Ground-state bootstrap of a double well coupled to three harmonic modes

On the whole of ℝ⁴, with ħ = 1, H = ½(p_x² + p_y² + p_z² + p_w²) + V and
  V = 0.5(x² − 1)² + 0.5(y − x)² + (z − x²/4)² + 3(w − x²/4)².
Bound the ground energy E₀ on both sides.

Bounds, including derived ones, are rounded outwards (lower ones down, upper ones up). Widths, growth factors and percentages come from the printed numbers, and keep two significant digits.

Expanded, V = 0.75x⁴ − 0.5x²z − 1.5x²w − 0.5x² − xy + 0.5y² + z² + 3w² + 0.5. The ground state is invariant under (x, y) → (−x, −y). The partial derivatives of V are
  V_x = 3x³ − xz − 3xw − x − y
  V_y = −x + y
  V_z = −0.5x² + 2z
  V_w = −1.5x² + 6w
Stationarity, ⟨[H, O]⟩ = 0, gives
  O = xp_x: ⟨p_x²⟩ = 3⟨x⁴⟩ − ⟨x²z⟩ − 3⟨x²w⟩ − ⟨x²⟩ − ⟨xy⟩
  O = yp_y: ⟨p_y²⟩ = −⟨xy⟩ + ⟨y²⟩
  O = zp_z: ⟨p_z²⟩ = −0.5⟨x²z⟩ + 2⟨z²⟩
  O = wp_w: ⟨p_w²⟩ = −1.5⟨x²w⟩ + 6⟨w²⟩
  O = p_z: −0.5⟨x²⟩ + 2⟨z⟩ = 0
  O = p_w: −1.5⟨x²⟩ + 6⟨w⟩ = 0
So E₀ = ⟨ε⟩, with ε = 2.25x⁴ − 1.25x²z − 3.75x²w − x² − 2xy + y² + 2z² + 6w² + 0.5.

Every state has ⟨O†O⟩ ≥ 0, and the ground state also has ⟨O†[H, O]⟩ ≥ 0, as O cannot lower its energy. For O = ∂_x + W, with a polynomial W, these are ⟨P⟩ ≥ 0 and ⟨N⟩ ≥ 0, where
  P = xV_x + W² − W_x, N = ½V_xx − 2WV_x + 0.5|∇W|², and likewise in the other variables.

From below:
  O = ∂_x + 0.88x − 0.58y: P₁ = 3x⁴ − x²z − 3x²w − 0.2256x² − 2.0208xy + 0.3364y² − 0.88
  O = ∂_y − 0.58x + 0.79y: P₂ = 0.3364x² − 1.9164xy + 1.6241y² − 0.79
  O = ∂_z + 1.4z − 0.35x²: P₃ = 0.1225x⁴ − 1.48x²z + 3.96z² − 1.4
  O = ∂_w + 2.4w − 0.6x²: P₄ = 0.36x⁴ − 4.38x²w + 11.76w² − 2.4
  ε − 0.5P₁ − 0.5P₂ − 0.5P₃ − 0.5P₄ = 0.50875x⁴ − 0.01x²z − 0.06x²w − 1.0554x² − 0.0314xy + 0.01975y² + 0.02z² + 0.12w² + 3.235
This equals 2.65 + Σ vᵀGv, where the positive pivots of G's Gaussian elimination show that it is a sum of squares:
  v = (w, z, x², 1), G = [0.12, 0, −0.03, 0; 0, 0.02, −0.005, 0; −0.03, −0.005, 0.50875, −0.5347; 0, 0, −0.5347, 0.585], pivots ≈ 0.12, 0.020, 0.50, 0.013
  v = (y, x), G = [0.01975, −0.0157; −0.0157, 0.014], pivots ≈ 0.020, 0.0015
Hence E₀ ≥ 2.65.

Give weight 1 to x and weight 2 to y, z, w and each momentum. Both conditions, for all O up to a total weight, and stationarity, for products of two such O, form a semidefinite program in the moments. Its least and greatest ⟨H⟩ bound E₀, and its duals are checked exactly. The width between the bounds is relative to the zero-point energy, E₀ − min V ≈ 3.18.

constraints | free moments | lower | upper | width | seconds
⟨V⟩ with position moments only | 11 | 0 | none | — | 0.02
weight 2, without ⟨O†[H, O]⟩ ≥ 0 | 8 | 2.70 | none | — | 0.02
weight 2 (10 operators) | 8 | 2.70 | 3.45 | 0.24 | 0.05
weight 3 (18 operators) | 24 | 3.166 | 3.31 | 0.045 | 0.1
weight 4 (54 operators) | 66 | 3.183486 | 3.183556 | 2.2×10⁻⁵ | 1
weight 5 (90 operators) | 176 | 3.18350667 | 3.1835088 | 6.7×10⁻⁷ | 15

Trial states give E₀ ≤ 3.34 (Hartree product) and E₀ ≤ 3.18350747 (20 oscillator states a variable). The bootstrap's upper bound passes the first at weight 3.

With constraints left out at weight 4, each bound's distance from the opposite end of the best interval, [3.18350667, 3.18350747], grows by the factor in brackets:

restriction | lower | upper
⟨O†[H, O]⟩ ≥ 0 only to weight 3, stationarity kept | 3.1742 (×430) | 3.31 (×2600)
no O of weight 4 acts on x | 3.1751 (×390) | 3.272 (×1800)
no O of weight 4 acts on y | 3.18309 (×19) | 3.1859 (×49)
no O of weight 4 acts on z | 3.18334 (×7.8) | 3.18401 (×10)
no O of weight 4 acts on w | 3.18327 (×11) | 3.18427 (×15)

The same constraints bound other means. The further columns are uncertified.

mean of | certified at weight 4 | a loose optimum at weight 2, without ⟨O†[H, O]⟩ ≥ 0 | Hartree product state
z | [0.13225, 0.13229] | 0.27 | 0.10
w | [0.13225, 0.13229] | 0.27 | 0.10
x² | [0.52901, 0.52916] | 1.07 | 0.40
y² | [0.73496, 0.73513] | 1.18 | 0.50
z² | [0.37738, 0.37740] | 0.43 | 0.36
w² | [0.23088, 0.23089] | 0.28 | 0.21
xy | [0.29529, 0.29546] | 0.78 | 0 within 10⁻⁴
zw | [0.02498, 0.02500] | 0.072 | 0.010
y²w² | [0.17848, 0.17854] | not fixed | 0.11

The covariance of x and y is in [0.29529, 0.29546], so they are correlated. O = 0.84x + y + 0.09xz + 0.13xw − 0.09x³ has zero mean, ⟨O[H, O]⟩ ≤ 0.7853 and ⟨O²⟩ ≥ 1.5183, so E₁ − E₀ ≤ 0.518 (diagonalization gives 0.513). A Gaussian with variances 0.36, 0.5, 0.35 and 0.2, centred at (0, 0, 0.09, 0.09), gives E₀ ≤ 3.359, above the best upper bound by 5.5% of the zero-point energy.